Two-photon Rabi model with a Stark term: bounds on ⟨σz⟩

A doublet (σz = ±1, σ₊ = σ₋† = |↑⟩⟨↓|) couples to an untruncated oscillator a. In units of a's quantum,
H = a†a + 0.1σz + 0.5σz a†a + 0.3(a² + a†²)(σ₊ + σ₋).
Enclose ⟨σz⟩ in the lowest of the states that H connects to |0,↓⟩ (no quanta).

Bounds are rounded outwards (lower ones down, upper ones up), and pivots are rounded down. Widths come from the printed numbers.

a²σ₊ annihilates |0,↓⟩, and a†²σ₊ and a†²σ₋ alternately generate |0,↓⟩, |2,↑⟩, |4,↓⟩, |6,↑⟩, |8,↓⟩, …. In this chain d(n) = ⟨n|H|n⟩ and β(n) = ⟨n−1|H|n⟩², counting sites from 0.
|4j,↓⟩: d(2j) = 4j − 0.1 − 0.5(4j) = 2j − 0.1, β(2j) = 0.09(4j)(4j−1).
|4j+2,↑⟩: d(2j+1) = (4j+2) + 0.1 + 0.5(4j+2) = 6j + 3.1, β(2j+1) = 0.09(4j+2)(4j+1).
Thus d = −0.1, 3.1, 1.9, 9.1, 3.9, 15.1, 5.9, 21.1, … and β = 0, 0.18, 1.08, 2.7, 5.04, 8.1, 11.88, 16.38, ….

The lowest state is a trial state for H + εσz, whose lowest level therefore obeys E(ε) ≤ E(0) + ε⟨σz⟩. So E(0) is needed from above, and E(±ε) from below. The state ψ = (100, −16, 10, −2, 1) has Σψ² = 10361 and Σdψ² = −1000 + 793.6 + 190 + 36.4 + 3.9 = 23.9, and the links subtract 2(1600√0.18 + 160√1.08 + 20√2.7 + 2√5.04) ≥ 1764.9, so ⟨H⟩ ≤ (23.9 − 1764.9)/10361 ≤ −0.168. Its own value of σz, (−10000 + 256 − 100 + 4 − 1)/10361 ≈ −0.950, is no bound.

For ε = 0.05, d(2j) = 2j − 0.15 and d(2j+1) = 6j + 3.15. For any weight q > 0, a link can lower the energy by at most qψ(n)² + (β/q)ψ(n−1)², by a completed square. So H ≥ diag R, with R(n) = d(n) − q(n) − β(n+1)/q(n+1) and q(0) = 0. The weights q(2j) = 0.4(4j) and q(2j+1) = 1.25(4j+2) give
R(2j) = 2j − 0.15 − 0.4(4j) − 0.072(4j+1) = 0.112j − 0.222,
R(2j+1) = 6j + 3.15 − 1.25(4j+2) − 0.225(4j+3) = 0.1j − 0.025.
Beyond site 4, R(n) ≥ R(6) = 0.114 ≥ x = −0.2159, so there the pivots of H − x, eliminated inwards by p(n) = d(n) − x − β(n+1)/p(n+1), are at least q(n). From q(5) = 12.5, rounding down:
p(4): 4.0659 − 8.1/12.5 → 3.4179
p(3): 9.3659 − 5.04/3.4179 → 7.8913
p(2): 2.0659 − 2.7/7.8913 → 1.7237
p(1): 3.3659 − 1.08/1.7237 → 2.7393
p(0): 0.0659 − 0.18/2.7393 → 0.0001
All are positive, so E(0.05) ≥ −0.2159.

For ε = −0.05, d(2j) = 2j − 0.05 and d(2j+1) = 6j + 3.05. The same q gives R(2j) = 0.112j − 0.122 and R(2j+1) = 0.1j − 0.125. Beyond site 4, R(n) ≥ R(5) = 0.075 ≥ x = −0.1209, and from q(5) = 12.5:
p(4): 4.0709 − 8.1/12.5 → 3.4229
p(3): 9.1709 − 5.04/3.4229 → 7.6984
p(2): 2.0709 − 2.7/7.6984 → 1.7201
p(1): 3.1709 − 1.08/1.7201 → 2.543
p(0): 0.0709 − 0.18/2.543 → 0.0001
So E(−0.05) ≥ −0.1209.

Hence ⟨σz⟩ ≥ (−0.2159 + 0.168)/0.05 = −0.958 and ⟨σz⟩ ≤ (−0.168 + 0.1209)/0.05 = −0.942. With more digits in the energies:
last site kept | ε | lower | upper | width/range of σz
2 | ±0.1 | −0.980 | −0.906 | 0.037
2 | ±0.01 | −1.22 | −0.68 | 0.27
2 | ±0.001 | −3.61 | 1.71 | 2.7
4 | ±0.1 | −0.9537 | −0.9445 | 0.0046
4 | ±0.01 | −0.959 | −0.939 | 0.010
4 | ±0.001 | −1.05 | −0.85 | 0.10
11 | ±0.1 | −0.9528 | −0.9454 | 0.0037
11 | ±0.01 | −0.94972 | −0.94898 | 3.7e-4
11 | ±0.001 | −0.949389 | −0.949314 | 3.8e-5

The curvature −E″(0) ≈ 0.073 adds about 0.073|ε| to the width at small ε, while errors in the energies are divided by |ε|. From the row with last site 11 and ε = ±0.001, −0.949389 ≤ ⟨σz⟩ ≤ −0.949314.